Relaxation rate of a birth–death process with pairwise autocatalysis

A count n = 0, 1, 2, … rises by one at rate b(n) = 12 + 0.5n + 0.1n(n − 1) (inflow + division + pairwise autocatalysis) and falls by one at rate d(n) = 0.25n(n + 4) (recombination with an excess partner). Bound the generator's gap Δ, with no cut-off on n.

Bounds are rounded outwards (lower ones down, upper ones up), and the constant B in Hardy's inequality is rounded up. Percentages come from the printed bounds.

For any observable f, the differences f(n+1) − f(n) decay under a tridiagonal matrix whose row n is −d(n), a(n) = b(n) + d(n+1), −b(n+1). Constants drop out, so its lowest level is Δ. A positive trial vector with successive ratios v(n) gives Chen's Barta-type bound Δ ≥ inf κ(n), κ = a(n) − d(n)/v(n−1) − b(n+1)v(n).
With v = 1, κ = 0.3n + 0.75, and runs 0.75, 1.05, 1.35, 1.65, 1.95, 2.25, …. Its least value is at n = 0, so Δ ≥ 3/4.

From π(n+1)/π(n) = b(n)/d(n+1), the equilibrium π runs 0.00060, 0.0057, 0.0239, 0.0600, 0.1057, 0.1428, 0.1571, 0.1469, 0.1206, 0.0890, 0.0603, 0.0380, 0.0226, 0.0127, 0.0069, 0.0036, …, with median 7. Hardy's inequality gives Δ ≥ 1/(4B), where B is the largest product of a tail's probability and the resistance Σ1/(πb) between it and the median. From the unrounded π, the largest on each side are 0.196 × 1.40 for n ≤ 4 and 0.148 × 1.20 for n ≥ 10. So Δ ≥ 1/(4 × 0.275) ≥ 0.909.

To force κ ≥ x, take p(n) = b(n+1)v(n) from the pivots p(n) = a(n) − x − b(n)d(n)/p(n−1):
n | b | d | a | p at x = 2.74, rounded down | at 2.75, up
0 | 12 | 0 | 13.25 | 10.51 | 10.5
1 | 12.5 | 1.25 | 15.5 | 11.273 | 11.262
2 | 13.2 | 3 | 18.45 | 12.197 | 12.184
3 | 14.1 | 5.25 | 22.1 | 13.29 | 13.275
4 | 15.2 | 8 | 26.45 | 14.56 | 14.54
5 | 16.5 | 11.25 | 31.5 | 16.011 | 15.984
6 | 18 | 15 | 37.25 | 17.646 | 17.609
7 | 19.7 | 19.25 | 43.7 | 19.469 | 19.415
8 | 21.6 | 24 | 50.85 | 21.483 | 21.399
9 | 23.7 | 29.25 | 58.7 | 23.691 | 23.555
10 | 26 | 35 | 67.25 | 26.098 | 25.868
11 | 28.5 | 41.25 | 76.5 | 28.713 | 28.303
12 | 31.2 | 48 | 86.45 | 31.552 | 30.787
13 | 34.1 | 55.25 | 97.1 | 34.648 | 33.155
14 | 37.2 | 63 | 108.45 | 38.069 | 35.014
15 | 40.5 | 71.25 | 120.5 | 41.96 | 35.337
16 | 44 | 80 | 133.25 | 46.62 | 30.888
17 | 47.7 | 89.25 | 146.7 | 52.642 | 6.1223
18 | 51.6 | 99 | 160.85 | – | −676.29
As p(17) ≥ b(18), continue with v = 1. Then κ(18 + j) − 2.74 ≥ 0.3j + 3.41 ≥ 0, so Δ ≥ 2.74. The pivot −676.29 shows that a finite block has a level at or below 2.75, so Δ ≤ 2.75.

The same two tests, with x optimized:
pivots kept | tail v | Δ ≥ | Δ ≤ | width over the best upper bound | seconds
4 | 1 | 1.53 | 6.99 | 199% | 0.03
7 | 1 | 2.16 | 4.46 | 84% | 0.02
11 | 1 | 2.62 | 3.13 | 19% | 0.02
15 | 1 | 2.731 | 2.794 | 2.3% | 0.03
19 | 1 | 2.74145 | 2.7462 | 0.17% | 0.03
22 | 1 | 2.74199 | 2.74252 | 0.019% | 0.03
26 | 1 | 2.74205 | 2.74208 | 0.0011% | 0.03

So 2.74205 ≤ Δ ≤ 2.74208, a width of 0.0011% of the upper bound. Hardy reaches 33% of that bound, and v = 1 reaches 27%. The test function n has ⟨b⟩/Var n ≈ 20.0/6.99, about 1.04 times that bound (uncertified).